Building the Kantorovich potential of four electrons on 11 sites of a body-centred cubic lattice

A finite lattice model has four electrons, at most one per site. With coordinates in units of 1/√3, the sites are A (0,1,0), B (0,3,0), C (1,2,1), D (3,2,1), E (2,1,2), F (4,1,2), G (3,0,3), H (3,2,3), J (2,1,4), K (4,1,4), L (3,0,5). The screened pair energy 120 exp(−r/5)/r is rounded to w = 98, 82, 53, 43, 40, 29, 28, 24, 22, 19, 18, 17, 15 at squared distances r² = 1, 4/3, 8/3, 11/3, 4, 19/3, 20/3, 8, 9, 32/3, 35/3, 12, 43/3. The mean occupations are ρ = A 0.15, B 0.15, C 0.25, D 0.35, E 0.4, F 0.4, G 0.35, H 0.95, J 0.4, K 0.4, L 0.2. A plan is a mixture of configurations (lists of occupied sites) with these means, and V is the least mean repulsion of any plan. No quantum state with these occupations has less.

The pair energies are
   B  C  D  E  F  G  H  J  K  L
A 82 98 43 53 28 29 29 28 19 18
B    98 43 40 24 22 29 24 17 15
C       82 98 43 40 53 43 29 24
D          98 98 53 82 43 43 28
E             82 98 98 82 53 43
F                98 98 53 82 43
G                   82 98 98 82
H                      98 98 53
J                         82 98
K                            98

Given any potential u on the sites, call a configuration's repulsion minus its sum of u its net energy. If c is the lowest of the 330 net energies, averaging gives V ≥ c + Σ u_i ρ_i. Start from u = 0. The lowest configuration is ABFL, so V ≥ c = 82 + 28 + 18 + 24 + 15 + 43 = 210.

If every lowest configuration has at most k electrons in a set S, but ρ(S) > k, raising u on S by δ gains δ(ρ(S) − k), until a fuller configuration ties. Each step scans many sets for an S with a large gain. It lists the configurations that are lowest, then one that ties with them soonest and its present net energy.
1. S = CDEFGHK has ρ = 3.1 but gets 1 from ABFL. BDGK has 3 there, at 276, so δ = 66/2 = 33. Now u = (0, 0, 33, 33, 33, 33, 33, 33, 0, 33, 0), c = 177, V ≥ 279.3.
2. S = DEFGHJKL has ρ = 3.45 but gets at most 3 from ABFL, BDGK, BDGL. DEKL has 4 there, at 363 − 33 − 33 − 33 = 264, so δ = 87. Now u = (0, 0, 33, 120, 120, 120, 120, 120, 87, 120, 87), c = −84, V ≥ 318.45.
3. S = CEHJ has ρ = 2 but gets at most 1 from BDGK, BDGL, DEKL. BEHL has 2 there, at 278 − 120 − 120 − 87 = −49, so δ = 35. Now u = (0, 0, 68, 120, 155, 120, 120, 155, 122, 120, 87), c = −119, V ≥ 353.45.
4. S = HJ has ρ = 1.35 but gets at most 1 from BEHL, DEKL. DHJL has 2 there, at 402 − 120 − 155 − 122 − 87 = −82, so δ = 37. Now u = (0, 0, 68, 120, 155, 120, 120, 192, 159, 120, 87), c = −156, V ≥ 366.4.
5. S = AEFGHK has ρ = 2.65 but gets at most 2 from BEHL, DHJL. AEHL has 3 there, at 294 − 155 − 192 − 87 = −140, so δ = 16. Now u = (16, 0, 68, 120, 171, 136, 136, 208, 159, 136, 87), c = −188, V ≥ 376.8.
6. S = G has ρ = 0.35 but gets none from AEHL, BEHL. DGHL has 1 there, at 380 − 120 − 136 − 208 − 87 = −171, so δ = 17. Now u = (16, 0, 68, 120, 171, 136, 153, 208, 159, 136, 87), c = −188, V ≥ 382.75.
7. S = FGK has ρ = 1.15 but gets at most 1 from AEHL, BEHL, DGHL. EFJK has 2 there, at 434 − 171 − 136 − 159 − 136 = −168, so δ = 20. Now u = (16, 0, 68, 120, 171, 156, 173, 208, 159, 156, 87), c = −208, V ≥ 385.75.
8. S = ABCEH has ρ = 1.9 but gets 1 from DGHL, EFJK. AFHJ has 2 there, at 334 − 16 − 156 − 208 − 159 = −205, so δ = 3. Now u = (19, 3, 71, 120, 174, 156, 173, 211, 159, 156, 87), c = −211, V ≥ 388.45.
9. S = BCDEHJ has ρ = 2.5 but gets 2 from AFHJ, CFHL, CGHK, DGHL, EFHL, EFJK. BEHK has 3 there, at 335 − 3 − 174 − 211 − 156 = −209, so δ = 2. Now u = (19, 5, 73, 122, 176, 156, 173, 213, 161, 156, 87), c = −215, V ≥ 389.45.
10. S = DFHK has ρ = 2.1 but gets 2 from AFHJ, BEHK, CFHJ, CFHL, CGHK, DGHL, EFHL, EFJK. DGHK has 3 there, at 456 − 122 − 173 − 213 − 156 = −208, so δ = 7. Now u = (19, 5, 73, 129, 176, 163, 173, 220, 161, 163, 87), c = −229, V ≥ 390.15.
11. S = ABCDEFG has ρ = 2.05 but gets 2 from AFHJ, BEHK, CFHJ, CFHL, CGHK, DGHK, DGHL, EFHL, EFJK. ADGH has 3 there, at 318 − 19 − 129 − 173 − 220 = −223, so δ = 6. Now u = (25, 11, 79, 135, 182, 169, 179, 220, 161, 163, 87), c = −241, V ≥ 390.45.
12. S = EGHJ has ρ = 2.1 but gets at most 2 from ADGH, AFHJ, BEHK, CFHJ, CFHL, CGHK, DGHK, DGHL, EFHL, EFJK. DGHJ has 3 there, at 456 − 135 − 179 − 220 − 161 = −239, so δ = 2. Now u = (25, 11, 79, 135, 184, 169, 181, 222, 163, 163, 87), c = −245, V ≥ 390.65.
13. S = ACDEHJKL has ρ = 3.1 but gets 3 from ADGH, AFHJ, BEHK, CFHJ, CGHK, DGHJ, DGHK, DGHL, EFHL, EFJK. AEHK has 4 there, at 350 − 25 − 184 − 222 − 163 = −244, so δ = 1. Now u = (26, 11, 80, 136, 185, 169, 181, 223, 164, 164, 88), c = −248, V ≥ 390.75.

The lowest configurations can now be mixed into ρ, and such a plan attains the bound:
probability | configuration | repulsion | sum of u
0.2 | CFHJ | 43 + 53 + 43 + 98 + 53 + 98 = 388 | 636
0.15 | BEHK | 40 + 29 + 17 + 98 + 53 + 98 = 335 | 583
0.15 | EFHL | 82 + 98 + 43 + 98 + 43 + 53 = 417 | 665
0.1 | DGHJ | 53 + 82 + 43 + 82 + 98 + 98 = 456 | 704
0.1 | DGHK | 53 + 82 + 43 + 82 + 98 + 98 = 456 | 704
0.05 | ADGH | 43 + 29 + 29 + 53 + 82 + 82 = 318 | 566
0.05 | AEHK | 53 + 29 + 19 + 98 + 53 + 98 = 350 | 598
0.05 | AFHJ | 28 + 29 + 28 + 98 + 53 + 98 = 334 | 582
0.05 | CGHK | 40 + 53 + 29 + 82 + 98 + 98 = 400 | 648
0.05 | DEJK | 98 + 43 + 43 + 82 + 53 + 82 = 401 | 649
0.05 | DGHL | 53 + 82 + 28 + 82 + 82 + 53 = 380 | 628
Hence V = 0.2·388 + 0.15·335 + 0.15·417 + 0.1·456 + 0.1·456 + 0.05·318 + 0.05·350 + 0.05·334 + 0.05·400 + 0.05·401 + 0.05·380 = 390.75, which is 108.75 below the mean field, Σ_{i<j} w_ij ρ_i ρ_j ≈ 499.5. Relative to that 108.75, the gap was 166% initially, 34% after step 3, 4.6% after step 7, 0.55% after step 10 and 0.092% after step 12.

A state with this density exceeds V by its mean net energy above c. The next configurations are CFHL (2 above), CFJK (3 above), BFHJ (7 above), DHJK (7 above), BDGH (8 above) and AGHK (9 above), which ties with one other. So any state with this density, quantum or classical, whose repulsion is at most 390.95 has at least 90% of its probability on the twelve lowest ones.